A massless particle in a linear potential with an exponential centre in one dimension: local-energy bounds for a nonlocal operator

In the continuum in one dimension (ħ = c = 1), H = |p| + V(r), where |p| = √(−∇²), r = |x| and V = r + 8e^(−3r). Bound the lowest level E for even parity and odd parity. Gaps are relative to the kinetic energy.

Bounds are rounded outwards (lower ones down, upper ones up). Gaps come from the printed numbers.

Dividing out x turns the odd sector into the radial problem in D = 3 dimensions, and the even one has D = 1. The kernel of |p| is negative off the diagonal, so Barta's inequality survives: E ≥ inf L, with L = V + (|p|ψ)/ψ, for any positive ψ. Take ψ = z^h Q(z), with z = a²/(a² + r²), h = (D + 1)/2 and a polynomial Q. Since z^h is the Poisson kernel, |p| acts on it by a derivative in a, and further derivatives give |p|z^(h+j) = z^h Tⱼ(z)/a, with T₀ = 2hz − 1 and Tⱼ₊₁ = Tⱼ + [Tⱼ/2 − (1 − z)(hTⱼ + zTⱼ′)]/(h + j). For each number of terms, a is chosen anew and linear programs choose Q, which is rounded to integers, and interval arithmetic proves each infimum. The tables show L at a few radii, the Ritz upper bound from the same functions, and the gap between the two bounds.

For even parity, D = 1, and the recursion starts with T₀ = −1 + 2z, T₁ = −1/2 − 2z + 4z², T₂ = −3/8 − 3z/4 − 3z² + 6z³ and T₃ = −5/16 − z/2 − z² − 4z³ + 8z⁴.
- a = 2.5 and Q = 1 give L = V + (−2 + 4z)/5 ≥ 1.66, tightest at r ≈ 1.1. This ψ has ⟨|p|⟩ = 1/5 and ⟨V⟩ ≈ 2.8729.
- a = 1.2 and Q = 12 − 11z give L = V + (−65 + 460z − 440z²)/(12Q) ≥ 2.09, tightest at r ≈ 1.4.
- a = 1.5 and Q = 6 + 5z − 10z² give L = V + (−19 + 38z + 200z² − 240z³)/(6Q) ≥ 2.14, tightest at r ≈ 1.4.
- a = 2 and Q = 1 + 425z + 289z² − 671z³ give L = V + (−1795 − 11668z + 24064z² + 70688z³ − 85888z⁴)/(32Q) ≥ 2.272, tightest at r ≈ 1.5.
- a = 2 and Q = 8 − 90z + 914z² − 1557z³ + 1013z⁴ − 276z⁵ give L ≥ 2.313, tightest at r ≈ 0.42 and 1.3.
terms | L(0.25) | L(0.8) | L(1.5) | L(3) | L(8) | lower | upper | gap | lower bound's time
1 | 4.421 | 1.851 | 1.777 | 2.929 | 7.671 | 1.66 | 3.0729 | 284% | 8 ms
2 | 2.411 | 2.335 | 2.103 | 2.922 | 7.610 | 2.09 | 2.5794 | 98% | 0.2 s
3 | 2.389 | 2.333 | 2.144 | 2.867 | 7.527 | 2.14 | 2.3540 | 43% | 0.2 s
4 | 2.337 | 2.322 | 2.273 | 2.594 | 5.226 | 2.272 | 2.3331 | 12% | 0.2 s
6 | 2.427 | 2.322 | 2.315 | 2.321 | 4.915 | 2.313 | 2.3317 | 3.8% | 0.4 s
With up to eight terms Ritz reaches 2.3315, which leaves a gap of 3.7% of the kinetic energy, itself about 0.498.

For odd parity, D = 3, and the recursion starts with T₀ = −1 + 4z, T₁ = −1/4 − 2z + 6z², T₂ = −1/8 − z/2 − 3z² + 8z³ and T₃ = −5/64 − z/4 − 3z²/4 − 4z³ + 10z⁴.
- a = 2 and Q = 1 give L = V + (−1 + 4z)/2 ≥ 2.36, tightest at r ≈ 1.4. This ψ has ⟨|p|⟩ = 3/4 and ⟨V⟩ ≈ 2.0643.
- a = 1.5 and Q = 9 − 8z give L = V + (−14 + 104z − 96z²)/(3Q) ≥ 2.51, tightest at r ≈ 1.4.
- a = 1.2 and Q = 14 − 23z + 10z² give L = V + (−95 + 970z − 1680z² + 800z³)/(12Q) ≥ 2.54, tightest at r ≈ 1.6.
- a = 2 and Q = 1 + 876z + 61z² − 805z³ give L = V + (−10543 − 100944z + 363312z² + 237312z³ − 515200z⁴)/(128Q) ≥ 2.612, tightest at r ≈ 0.69 and 1.7.
- a = 2 and Q = 32 − 511z + 7436z² − 15115z³ + 12349z⁴ − 4050z⁵ give L ≥ 2.6421, tightest at r ≈ 1.3, 2.3 and 5.6.
terms | L(0.3) | L(0.8) | L(1.5) | L(4) | L(8) | lower | upper | gap | lower bound's time
1 | 5.009 | 2.750 | 2.369 | 3.900 | 7.618 | 2.36 | 2.8143 | 52% | 7 ms
2 | 2.850 | 2.582 | 2.522 | 3.890 | 7.596 | 2.51 | 2.7496 | 28% | 0.2 s
3 | 3.328 | 2.594 | 2.546 | 3.823 | 7.540 | 2.54 | 2.6956 | 18% | 0.2 s
4 | 3.020 | 2.617 | 2.617 | 3.314 | 5.744 | 2.612 | 2.6463 | 3.9% | 0.3 s
6 | 2.8401 | 2.6464 | 2.6428 | 2.6776 | 3.5596 | 2.6421 | 2.64554 | 0.40% | 0.5 s
With up to eight terms Ritz reaches 2.64552, which leaves a gap of 0.39% of the kinetic energy, itself about 0.869.

The step from even parity to odd parity is between 0.310 and 0.333.